A spin-1 Coulomb problem with Rashba coupling, in a Zeeman field

In effective atomic units, H = ½p² + 0.25(S_xp_y − S_yp_x) − ½S_z − 1/r, with spin-1 matrices S. Enclose E, the lowest level with J_z = L_z + S_z = −1, in the 2D continuum.

Bounds, including intermediate ones, are rounded outwards (lower ones down, upper ones up), and each ε up to which W ≥ 0 is proved is rounded down. Gaps and percentages come from the printed numbers.

Without the attraction, H₀ has the lowest band ½p² − √((0.25p_y)² + (0.25p_x)² + 0.5²). At its minimum the spin lies along the field, and the energy is E₀ = −0.5.

Absorbing the coupling into a matrix gauge field costs at most (0.0625 + 0.0625)/2, so the diamagnetic inequality gives E ≥ −2 − 0.0625 − 0.5 = −2.5625. Giving 0.455p² to the attraction puts its lowest level in this sector, n = 1/2, at −2/0.91. Then the band of H₀ − 0.455p² starts at −0.25²/0.18 − 0.09·0.5²/0.125 ≥ −0.528. Together, E ≥ −2.726. From above, the trial function e^(−λr) with n, m, spin = 1/2, 0, −1 has ⟨H⟩ = 0.5λ² − 2λ + 0.5, and λ = 2 gives E ≤ −1.5.

To prove E ≥ ε, show that H − ε has no negative eigenvalue. For a share t of the kinetic energy, write H − ε = [t(p² + λ²)/2 − 1/r] + W. The bracket is diagonal in the Sturmians, which are Coulomb functions with the common exponent λ and ⟨1/r⟩ = 1. Its entries are tλn − 1, with n = radial nodes + |m| + ½, so only the first few are negative. If W ≥ 0, then W ≥ WP(PWP)⁻¹PW for any projector P (Aronszajn), and with P on a few Sturmians that leaves a finite matrix. For one function φ, with w = ⟨s, Wφ⟩ on each Sturmian s, the determinant changes sign, so that one negative eigenvalue is lifted, if ⟨φ, Wφ⟩ + Σw²/(tλn − 1) < 0. Sturmians left out of a table have w = 0.

Take t = 0.54, λ = 2 and ε = −1.603. Then the band of H₀ − 0.27p² starts at −0.5. That is at least ε + tλ²/2 = −0.523, so W ≥ 0. For the single Sturmian φ with n, m, spin = 1/2, 0, −1,
  Wφ = [0.46/r − 0.397 + 0.25(S_xp_y − S_yp_x) − ½S_z]φ.
The table has each operator's element between s and φ at λ = 1. By scaling, w is their sum with the weights −0.397/2 = −0.1985, 0.25 and −0.5/2 = −0.25, plus 0.46 for s = φ.
s (n, m, spin) | overlap | S_xp_y − S_yp_x | S_z | w | tλn − 1 | w²/(tλn − 1)
1/2, 0, −1 | 1/2 | 0 | −1/2 | 0.4858 | −0.46 | −0.5130
3/2, 0, −1 | −1/2 | 0 | 1/2 | −0.02575 | 0.62 | 0.0011
3/2, −1, 0 | 0 | −1/2 | 0 | −0.1250 | 0.62 | 0.02520
The last column and ⟨φ, Wφ⟩ = 0.4858 add up to −9.0e-4 < 0. That lifts the bracket's only negative entry, so E ≥ −1.603.

A mixture φ = Σ c·s does better, at t = 0.51, λ = 2 and ε = −1.55. Then the band of H₀ − 0.255p² starts at −0.5. That covers ε + tλ²/2 = −0.53. With ⟨X⟩ for ⟨s, Xφ⟩ at λ = 2,
  w = ⟨s, Wφ⟩ = 0.98·n·c − 0.45⟨1⟩ + 0.25⟨S_xp_y − S_yp_x⟩ − 0.5⟨S_z⟩.
s (n, m, spin) | c | ⟨1⟩ | ⟨S_xp_y − S_yp_x⟩ | ⟨S_z⟩ | w | tλn − 1 | w²/(tλn − 1)
1/2, 0, −1 | 15 | 3.750 | −0.5000 | −3.750 | 7.413 | −0.49 | −112.1
3/2, 0, −1 | 0 | −3.750 | 0 | 3.750 | −0.1875 | 0.53 | 0.066
3/2, −1, 0 | 1 | 0.7500 | −7.500 | 0 | −0.7425 | 0.53 | 1.0
5/2, 0, −1 | 0 | 0 | 0.5000 | 0 | 0.1250 | 1.55 | 0.010
5/2, −1, 0 | 0 | −0.4330 | 0 | 0 | 0.1949 | 1.55 | 0.025
5/2, −2, +1 | 0 | 0 | −1.2247 | 0 | −0.3062 | 1.55 | 0.060
Here Σ cw = 110.5 and the last column sums to −110.9. Their total is negative, so E ≥ −1.55.

Now P takes all Sturmians with n ≤ N. The upper bound is Rayleigh–Ritz's in the same shells, with its own λ, and both are checked in interval arithmetic.
N | functions | λ | t | lower | upper | gap/binding | seconds, given λ
1/2 | 1 | 2 | 0.54 | −1.600 | −1.500 | 0.096 | 0.009
3/2 | 3 | 1.8 | 0.64 | −1.53952 | −1.53825 | 0.0012 | 0.009
5/2 | 6 | 1.7 | 0.71 | −1.5391246 | −1.5391220 | 2.5e-6 | 0.009
9/2 | 12 | 1.7 | 0.71 | −1.539123582521 | −1.539123582496 | 2.4e-11 | 0.009
The binding energy obeys 1.039123582496 ≤ E₀ − E ≤ 1.039123582521, and relative gaps use its lower end. The earlier lower bounds fall short of the best upper one by 98.5% (diamagnetic inequality), 114% (shared kinetic energy), 6.1% (one-function projection) and 1.0% (mixture).

Perturbation theory from −2 adds 0.5 at first order, and −0.03125 (|m| = 1) at second order. Its total, −1.53125, is above the best upper bound by 0.76% of the binding energy.

At N = 3/2 and λ = 1.8, a small t leaves more Sturmians with tλn < 1, and a large t makes W ≥ 0 fail sooner:
t | 1/(tλ) | W ≥ 0 is proved up to ε = | lower
0.06 | 9.26 | −0.598 | none found
0.2 | 2.78 | −0.824 | none found
0.4 | 1.39 | −1.148 | −1.5414
0.64 | 0.868 | −1.537 | −1.53952
0.81 | 0.686 | −1.813 | −1.813

The best Ritz function's moments (uncertified), with the first trial's in brackets, are ⟨1/r⟩ ≈ 3.98 (4.00), ⟨r⟩ ≈ 0.505 (0.500), ⟨S_xp_y − S_yp_x⟩ ≈ −0.315 (0) and ⟨S_z⟩ ≈ −0.980 (−1.00). The weights of abs(m) = 0 and 1 are 0.9802 and 0.0193, with the rest at higher abs(m).

Other levels, bounded the same way:
sector | level | lower | upper | level − E ≥ | ≤
J_z = 1 | 1 | −2.5266 | −2.5265 | −0.9875 | −0.9873
J_z = 0 | 1 | −2.0643 | −2.0642 | −0.5252 | −0.5250
J_z = 2 | 1 | −0.7408 | −0.7407 | 0.7983 | 0.7985

The sector's lowest level of H + gS_z is concave in g, and its slope is the mean ⟨S_z⟩. So the chords between lower bounds at ±g and E ≤ −1.539123582496 enclose that mean.
g | lower at g | lower at −g | mean ≥ | ≤
0.1 | −1.637225832038 | −1.441291907890 | −0.9811 | −0.9783
0.01 | −1.548922743622 | −1.529327102890 | −0.97992 | −0.97964
0.002 | −1.541083202368 | −1.537164069924 | −0.979810 | −0.979756